Ising trigonal bipyramid of five spins with a mode that stretches two bonds

With Pauli matrices X, Y, Z, and no cut-off on the quanta, whose energy is the unit,
H = h + a†a + gV(a + a†), g = 0.4,
h = 0.25(X₁ + X₂ + X₃ + X₄ + X₅) − 0.25(Z₁Z₂ + Z₁Z₃ + Z₁Z₄ + Z₁Z₅ + Z₂Z₃ + Z₂Z₄ + Z₂Z₅ + Z₃Z₄ + Z₃Z₅),
V = Z₁Z₄ + Z₃Z₅.
Enclose the lowest energy E.

Bounds are rounded outwards (lower ones down, upper ones up). Gaps come from the printed numbers.

h has the lowest level −2.43255. With |A|² = A†A, dropping |a + gV|² leaves h − 0.16V² ≥ −3.032, where
V² = 2 + 2Z₁Z₃Z₄Z₅.
The bound ignores the commutators
C = [h, V] = −0.5i(Y₁Z₄ + Z₁Y₄ + Y₃Z₅ + Z₃Y₅),
D = [V, C] = −X₁ − X₃ − X₄ − X₅,
C†C = 1 + 0.5(X₁X₄ + X₃X₅) + 0.5(Y₁Y₃Z₄Z₅ + Y₁Z₃Z₄Y₅ + Z₁Y₃Y₄Z₅ + Z₁Z₃Y₄Y₅).

Eigenstates have ⟨[H, Va]⟩ = ⟨(C − V)a − gV²⟩ = 0. Adding cg times this and its adjoint turns the square into |a + g(1 − c)V − gcC|², and leaves h − g²[(1 + c²)V² − c(1 − c)D + c²C†C]. Its lowest level, a lower bound on E for any c, is at least −3.029 at c = 0.03, −3.027 at 0.05, −3.027 at 0.1, −3.032 at 0.15 and −3.041 at 0.2 (near the best of eleven values tried, 10 ms in all). For c = 0.1 the operator is
h − 0.1616V² + 0.0144D − 0.0016C†C = −0.3248 + 0.2356(X₁ + X₃ + X₄ + X₅) + 0.25X₂ − 0.25(Z₁Z₂ + Z₁Z₃ + Z₁Z₄ + Z₁Z₅ + Z₂Z₃ + Z₂Z₄ + Z₂Z₅ + Z₃Z₄ + Z₃Z₅) − 0.0008(X₁X₄ + X₃X₅) − 0.0008(Y₁Y₃Z₄Z₅ + Y₁Z₃Z₄Y₅ + Z₁Y₃Y₄Z₅ + Z₁Z₃Y₄Y₅) − 0.3232Z₁Z₃Z₄Z₅.

The adiabatic bound works with the coordinate q = (a + a†)/2 instead. The zero-point energy of an oscillator of frequency κ gives a†a ≥ (1 − κ²)q² − (1 − κ)/2, and what is left can be minimized at each q. The lowest level of h + 0.8qV is concave in q, so it lies above its chords, and its slope is at most 1.6 in size. At q = −1, −0.8, …, 1 it is at least −3.958, −3.646, −3.337, −3.03, −2.728, −2.433, −2.151, −1.897, −1.717, −1.714, −1.885. With κ = 0.35 the worst piece is −2.398 + 1.56q + 0.8775q² − 0.325, at q ≈ −0.889, so E ≥ −3.417. A finer and wider grid gives −3.416 at κ = 0.35, and a coherent state at q = −0.8 gives E ≤ −3.005.

Ritz gives −2.834 with 1 quantum, −2.964 with 2, −3.0104 with 4 and −3.0120663 with 8. From below, E ≥ x if every 32×32 pivot Fₙ = h + n − x − (n + 1)g²VFₙ₊₁⁻¹V is positive, where a completed square shows Fₙ ≥ n/2 for large n. With that and Ritz at 16 quanta, E is in [−3.0120666, −3.0120665] (60 ms). Relative to the shift from h's level (≈ 0.580) the gaps are 3.4% (square), 2.6% (commutator) and 70% (adiabatic).

uncertified means | h | V² | D | C†C
lowest level at c = 0 | −2.42 | 3.81 | 0.92 | 1.05
at c = 0.1 | −2.42 | 3.83 | 0.86 | 1.04
Ritz state, with ⟨a†a⟩ ≈ 0.60 | −2.41 | 3.86 | 0.75 | 1.06

As g varies, with the lower bounds on the left:
g | square | commutator (c) | adiabatic (κ) | E | coherent state
0.1 | −2.470 | −2.469 (0.1) | −2.626 (0.82) | [−2.467, −2.466] | −2.465
0.2 | −2.580 | −2.578 (0.1) | −2.847 (0.65) | [−2.573, −2.572] | −2.568
0.3 | −2.767 | −2.763 (0.1) | −3.106 (0.45) | [−2.753, −2.752] | −2.746
0.4 | −3.032 | −3.027 (0.1) | −3.416 (0.35) | [−3.013, −3.012] | −3.005
0.6 | −3.804 | −3.797 (0.05) | −4.234 (0.15) | [−3.780, −3.779] | −3.775
0.8 | −4.902 | −4.895 (0.05) | −5.354 (0.1) | [−4.880, −4.879] | −4.876